Quantum bond vibrations in a C₁₄H₁₂ skeleton with one six-membered ring and one eight-membered ring

In a Su–Schrieffer–Heeger model without Coulomb terms, 14 π electrons in all, each of spin ½, move on 14 carbon atoms, bonded along 1–2–3–4–5–6–7–8–9–10–11–12–13–14–3, 8–13. The one-electron matrix h has −t on each of the 15 bonds, and each t is the coordinate of its own untruncated oscillator, with the potential (t − 1)²/κ and the quantum ω. In units of an unstrained bond's hopping, κ = 0.4 and ω = 0.1. Enclose the ground energy E, counted from the free oscillators' zero-point energy.

Bounds are rounded outwards (lower ones down, upper ones up), and both terms of a bond's energy are rounded so as to lower it. The tables' gaps come from the printed numbers.

At t = 1, det(x + h) = x¹⁴ − 15x¹² + 86x¹⁰ − 240x⁸ + 342x⁶ − 235x⁴ + 61x² − 1. The occupied Hückel levels are −2.313, −1.909, −1.613, −1.259, −1.107, −0.761, −0.132, which before rounding give −18.187. A Lewis structure that doubles 1–2, 3–14, 4–5, 6–7, 8–13, 9–10, 11–12, at t = 1.4, gives E ≤ −7·2.4 = −16.8.

At any geometry the electrons' energy is at least −tr|X|, with X = h − μ, and tr|X| ≤ tr(A + XA⁻¹X)/2 for every matrix A > 0. That is quadratic in the t's, so H lies above a set of softened harmonic oscillators. For μ = 0 and a diagonal A, each atom adds −A/2. A bond gains −ct², with c the mean of 1/A on its two atoms, and its ground energy is −c/(1 − κc) + (ω/2)(√(1 − κc) − 1).
A = 1.9, as in McClelland's bound, gives E ≥ −14·0.95 − 15(0.6667 + 0.0056) = −23.3845. Better, take A = 1.4 on the one atom with one bond, 1.8 on the ten atoms with two bonds and 2.2 on the three atoms with three bonds:
one bond of type 1–2: c = 40/63, 1 − κc = 47/63, energy −0.8511 − 0.0069
six bonds of type 2–2: c = 5/9, 1 − κc = 7/9, energy −0.7143 − 0.006
seven bonds of type 2–3: c = 50/99, 1 − κc = 79/99, energy −0.633 − 0.0054
one bond of type 3–3: c = 5/11, 1 − κc = 9/11, energy −0.5556 − 0.0048
So E ≥ −(1·1.4 + 10·1.8 + 3·2.2)/2 − 1·0.858 − 6·0.7203 − 7·0.6384 − 1·0.5604 = −23.209.

From above, relaxing the bonds to t = 1 + κp, with p the bond order, moves the levels to −2.84, −2.36, −2.02, −1.55, −1.41, −1.02, −0.30, at an elastic cost of 2.421. From the unrounded levels, that determinant gives E ≤ −20.580, and mixing in states with one phonon and one electron–hole pair gives E ≤ −20.610 (30 ms). The unrounded levels' HOMO–LUMO gap goes from 0.265 to 0.608. The tables give upper minus lower bound relative to the upper bound's gain over Hückel, here 2.423. The choice A = |X|, with μ at the Fermi level, makes the inequality exact at one geometry. At the relaxed one its diagonal is 1.24, 1.70, 1.90, 1.55, 1.60, 1.61, 1.54, 1.91, 1.63, 1.66, 1.66, 1.62, 1.93, 1.46. The first two rows are worked above, and each later bound is a separate certificate with a full matrix A.
A | E ≥ | gap
a number | −23.3845 | 115%
by number of bonds | −23.209 | 107%
|X| with every t ≈ 1.24 | no bound: the oscillators are unstable | undefined
|X| at the relaxed geometry | −20.749 | 5.7%
optimized (8 ms) | −20.745 | 5.6%

At the relaxed geometry the comparison potential touches the true one and is convex, so for classical nuclei that geometry is the global minimum (to 10⁻⁶ in energy). The optimized A leaves frequencies of 0.60, 0.64, 0.67, 0.73, 0.75, 0.76, 0.77, 0.80, 0.83, 0.84, 0.87, 0.87, 0.88, 0.89, 0.90 times ω. Against the determinant it loses 0.165, 2.6% of that in the potential's minimum and 97.4% in zero-point energy, while the phonon admixture gains 0.030. Uncertified:
bonds | Hückel p | relaxed t | mean t in the lower bound
1–2 | 0.88 | 1.36 | 1.36
2–3 | 0.44 | 1.16 | 1.16
3–4 | 0.39 | 1.14 | 1.15
3–14 | 0.74 | 1.32 | 1.30
4–5, 6–7 | 0.82 | 1.34 | 1.33
5–6 | 0.44 | 1.15 | 1.17
7–8 | 0.38 | 1.14 | 1.15
8–9 | 0.65 | 1.26 | 1.26
8–13 | 0.55 | 1.22 | 1.22
9–10, 11–12 | 0.63 | 1.25 | 1.26
10–11 | 0.68 | 1.27 | 1.27
12–13 | 0.64 | 1.26 | 1.25
13–14 | 0.40 | 1.15 | 1.16

one change | range of relaxed t | E ≥, relaxed A | E ≥, optimized A | E ≤ | gap
ω = 0.03 | as above | −20.631 | −20.631 | −20.589 | 1.7%
ω = 0.3 | as above | −21.087 | −21.050 | −20.664 | 16%
ω = 0.5 | as above | −21.424 | −21.331 | −20.709 | 25%
ω = 1 | as above | −22.268 | −21.969 | −20.799 | 45%
κ = 0.1 | 1.04 to 1.09 | −18.836 | −18.835 | −18.789 | 7.6%
κ = 0.2 | 1.07 to 1.18 | −19.478 | −19.475 | −19.393 | 6.8%
κ = 0.3 | 1.10 to 1.27 | −20.115 | −20.111 | −20.001 | 6.1%
κ = 1.2 | 1.34 to 2.14 | −25.833 | −25.829 | −25.573 | 3.5%
κ = 1.5 | 1.40 to 2.43 | −27.757 | −27.752 | −27.466 | 3.1%